Anisotropic Rabi model with a Kerr term: lowest level of a sector

A doublet (σz = ±1, σ₊ = σ₋† = |↑⟩⟨↓|) couples to an untruncated oscillator a. In units of a's quantum,
H = a†a + 0.1σz + 0.1a†²a² + (aσ₊ + a†σ₋) + 0.2(a†σ₊ + aσ₋).
Enclose the lowest energy E among the states that H connects to |0,↑⟩ (no quanta).

Bounds are rounded outwards (lower ones down, upper ones up). Gaps, misses and percentage errors come from the printed numbers.

aσ₋ annihilates |0,↑⟩, and a†σ₋ and a†σ₊ alternately generate |0,↑⟩, |1,↓⟩, |2,↑⟩, |3,↓⟩, |4,↑⟩, …. In this chain d(n) = ⟨n|H|n⟩ and β(n) = ⟨n−1|H|n⟩², counting sites from 0.
|2j,↑⟩: d(2j) = 2j + 0.1 + 0.1(2j)(2j−1) = 0.4j² + 1.8j + 0.1, β(2j) = 0.04(2j).
|2j+1,↓⟩: d(2j+1) = (2j+1) − 0.1 + 0.1(2j+1)(2j) = 0.4j² + 2.2j + 0.9, β(2j+1) = 2j+1.
Thus d = 0.1, 0.9, 2.3, 3.5, 5.3, 6.9, 9.1, 11.1, … and β = 0, 1, 0.08, 3, 0.16, 5, 0.24, 7, ….

For any weight q > 0, a link can lower the energy by at most qψ(n)² + (β/q)ψ(n−1)², by a completed square. So H ≥ diag R, with R(n) = d(n) − q(n) − β(n+1)/q(n+1) and q(0) = 0. The weights q(2j) = 2j and q(2j+1) = 1.25(2j+1) give
R(2j) = 0.4j² + 1.8j + 0.1 − 2j − 0.8 = 0.4j² − 0.2j − 0.7,
R(2j+1) = 0.4j² + 2.2j + 0.9 − 1.25(2j+1) − 0.04 = 0.4j² − 0.3j − 0.39.
So R = −0.7, −0.39, −0.5, −0.29, 0.5, … and E ≥ R(0) = −0.7.

Now keep sites 0 to 3 exact. Beyond site 3, R(n) ≥ R(4) = 0.5 ≥ x = −0.59, so there the pivots of H − x, eliminated inwards by p(n) = d(n) − x − β(n+1)/p(n+1), are at least q(n). From q(4) = 4, rounding down:
p(3): 4.09 − 0.16/4 → 4.05
p(2): 2.89 − 3/4.05 → 2.149
p(1): 1.49 − 0.08/2.149 → 1.452
p(0): 0.69 − 1/1.452 → 0.001
All are positive, so E ≥ −0.59. The state ψ = (20, −14, 2, −1) has Σψ² = 601 and Σdψ² = 40 + 176.4 + 9.2 + 3.5 = 229.1, and the links subtract 2(280√1 + 28√0.08 + 2√3) ≥ 582.76, so ⟨H⟩ ≤ (229.1 − 582.76)/601 ≤ −0.588.

The coupling lowers the level by S = d(0) − E ≈ 0.689. Each row is a separate certificate, whose pivots keep more digits than the worked ones.
last site kept | lower (pivots) | upper (chain cut there) | gap/S | time
1 | −0.590 | −0.577 | 0.019 | 3 ms
2 | −0.5893 | −0.5858 | 0.0051 | 3 ms
3 | −0.588879 | −0.588838 | 6.0e-5 | 4 ms
4 | −0.5888703 | −0.5888659 | 6.4e-6 | 3 ms
5 | −0.588869511 | −0.588869488 | 3.3e-8 | 3 ms

The bound −0.7 misses by 16% of S, of which 90.6% is ⟨R⟩ − R(0) and 9.4% the dropped squares. Uncertified, ⟨a†a⟩ ≈ 0.334 and ⟨σz⟩ ≈ 0.359.

Second-order perturbation theory about site 0 gives 0.1 − 1/0.8 ≈ −1.150, which is too low by 81% of S. Fourth order adds (1/0.8²)(1/0.8 − 0.08/2.2) ≈ 1.896, and the sum, 0.746, is too high by 194% of S. Without the even links (rotating-wave approximation) the lowest level is in the pair |0,↑⟩, |1,↓⟩, at 0.5 − √(0.4² + 1) ≈ −0.5770, which is too high by 1.7% of S.

With the couplings scaled by λ, new round weights, and the miss and S taken from each row's upper bound:
λ | bound from the least R | E | its miss/S
0.25 | 0.0000 | [0.0281, 0.0282] | 39%
0.5 | −0.15000 | [−0.14201, −0.14200] | 3.3%
1.5 | −1.400 | [−1.089, −1.088] | 26%
2 | −2.400 | [−1.627, −1.626] | 45%
3 | −4.40 | [−2.96, −2.95] | 48%